A waveguide of width 2 with two bulges

x | 0 | 2 | 4 | 6 | 12 | 13 | 17 | 21 | 24 | 27 | 31
ceiling | 2 | 2 | 4 | 0 | 1 | 2 | 2 | 3 | −2 | −2 | −2
floor | 0 | −1 | 0 | −1 | −2 | −1 | −2 | −1 | −3 | −3 | −4

Two hard walls run straight between these heights, and level beyond them. Bound the eigenvalues λₙ of −∇² below the continuum.

Bounds are rounded outwards (lower ones down, upper ones up), and all levels with the potential V are rounded down. Gaps and percentages come from the printed numbers.

The continuum's edge is π²/4 = 2.467401. A cross-section of width w costs at least V = π²/w², so the lowest level of −f″ + Vf is a lower bound. Trial states f(x) times the local transverse ground state instead see W = V + (π²(a² + ab + b²)/3 + (a − b)²/4)/w², where a and b are the floor's and ceiling's slopes. So every level of −f″ + Wf is an upper bound (Born–Huang).

x | w | a, b | Ww²
0 to 2 | 2 to 3 | −1/2, 0 | 13π²/12 + 1/16 = 10.75
2 to 4 | 3 to 4 | 1/2, 1 | 19π²/12 + 1/16 = 15.69
4 to 6 | 4 to 1 | −1/2, −2 | 11π²/4 + 9/16 = 27.70
6 to 12 | 1 to 3 | −1/6, 1/6 | 109π²/108 + 1/36 = 9.989
12 to 13 | 3 | 1, 1 | 2π² = 19.74
13 to 17 | 3 to 4 | −1/4, 0 | 49π²/48 + 1/64 = 10.09
17 to 21 | 4 | 1/4, 1/4 | 17π²/16 = 10.49
21 to 24 | 4 to 1 | −2/3, −5/3 | 22π²/9 + 1/4 = 24.38
24 to 27 | 1 | 0, 0 | π² = 9.870
27 to 31 | 1 to 2 | −1/4, 0 | 49π²/48 + 1/64 = 10.09

At the energy edge − κ², the solution that decays on the left starts with f′/f = κ. By Sturm, a level lies lower exactly if f has a node or ends with f′/f < −κ. In unit steps, integrate with each step's least V at κ = 1.4, and with its largest W at κ = 1.2. The integration carries unrounded values.

to x | w there | least V | f′/f | largest W | f′/f
1 | 5/2 | 1.579 | 1.075 | 2.689 | 1.282
2 | 3 | 1.097 | 0.825 | 1.721 | 0.902
3 | 7/2 | 0.806 | 0.626 | 1.743 | 0.856
4 | 4 | 0.617 | 0.456 | 1.281 | 0.609
5 | 5/2 | 0.617 | 0.390 | 4.433 | 1.799
6 | 1 | 1.579 | 0.923 | 27.704 | 5.2
7 | 4/3 | 5.552 | 2.225 | 9.989 | 2.998
8 | 5/3 | 3.553 | 1.758 | 5.619 | 2.153
9 | 2 | 2.467 | 1.419 | 3.596 | 1.622
10 | 7/3 | 1.813 | 1.168 | 2.497 | 1.244
11 | 8/3 | 1.388 | 0.970 | 1.835 | 0.948
12 | 3 | 1.097 | 0.807 | 1.405 | 0.696
13 | 3 | 1.097 | 0.776 | 2.193 | 1.027
14 | 13/4 | 0.934 | 0.684 | 1.121 | 0.560
15 | 7/2 | 0.806 | 0.589 | 0.955 | 0.309
16 | 15/4 | 0.702 | 0.497 | 0.824 | 0.068
17 | 4 | 0.617 | 0.407 | 0.718 | −0.259
18 | 4 | 0.617 | 0.368 | 0.655 | −0.974
19 | 4 | 0.617 | 0.350 | 0.655 | node
20 | 4 | 0.617 | 0.340 | 0.655 | –
21 | 4 | 0.617 | 0.336 | 0.655 | –
22 | 3 | 0.617 | 0.333 | 2.708 | –
23 | 2 | 1.097 | 0.647 | 6.094 | –
24 | 1 | 2.467 | 1.339 | 24.376 | –
25 | 1 | 9.870 | 3.055 | 9.870 | –
26 | 1 | 9.870 | 3.060 | 9.870 | –
27 | 1 | 9.870 | 3.060 | 9.870 | –
28 | 5/4 | 6.317 | 2.415 | 10.091 | –
29 | 3/2 | 4.386 | 1.977 | 6.458 | –
30 | 7/4 | 3.223 | 1.659 | 4.485 | –
31 | 2 | 2.467 | 1.414 | 3.295 | –

The first ends above −1.4 with no node, so no level is below 0.5074. The second has a node, so λ₁ ≤ 1.028. These and finer steps give these levels, where with V only the first is a bound:

step | levels with V | with W
1 | 0.7171, 0.9760, 1.013, 1.275, 1.595, 1.807, 1.979, 2.4165 | 0.8266, 1.227, 1.715, 2.076, 2.123
1/4 | 0.7337, 1.020, 1.138, 1.333, 1.679, 2.028, 2.093 | 0.8054, 1.181, 1.647, 1.803, 1.993, 2.4379
1/32 | 0.7392, 1.034, 1.183, 1.352, 1.707, 2.101, 2.130 | 0.8001, 1.169, 1.629, 1.738, 1.959, 2.4051

Cutting off a lead 1.5 widths down with a Robin wall of coefficient κ leaves a tail that costs at least its threshold minus κ². So λₙ is at least the smaller of that and the cut region's n-th level, which finite elements bound by Lehmann–Goerisch. The same functions, with tails that decay at the rate κ, give upper bounds. Binding is the edge minus the upper bound.

n | κ | lower | upper | binding/edge | gap/binding
1 | 1.297 | 0.782549 | 0.782550 | 68.3% | 5.9×10⁻⁵%
2 | 1.158 | 1.12515 | 1.12516 | 54.4% | 0.00075%
3 | 0.9828 | 1.50128 | 1.50130 | 39.2% | 0.0021%
4 | 0.968 | 1.52999 | 1.53000 | 38.0% | 0.0011%
5 | 0.7713 | 1.87222 | 1.87224 | 24.1% | 0.0034%
6 | 0.4269 | 2.28506 | 2.28508 | 7.39% | 0.011%
7 | 0.3736 | 2.32776 | 2.32778 | 5.66% | 0.014%

Neumann cuts at x = 0 and 31 leave level 8 at or above 2.694, so exactly seven levels lie below the edge. Of the binding energies of the first seven, in steps of 1/32, V gives 103%, 107%, 133%, 119%, 128%, 201% and 242%, and W gives 99%, 97%, 87%, 78%, 85%, 34% and nothing.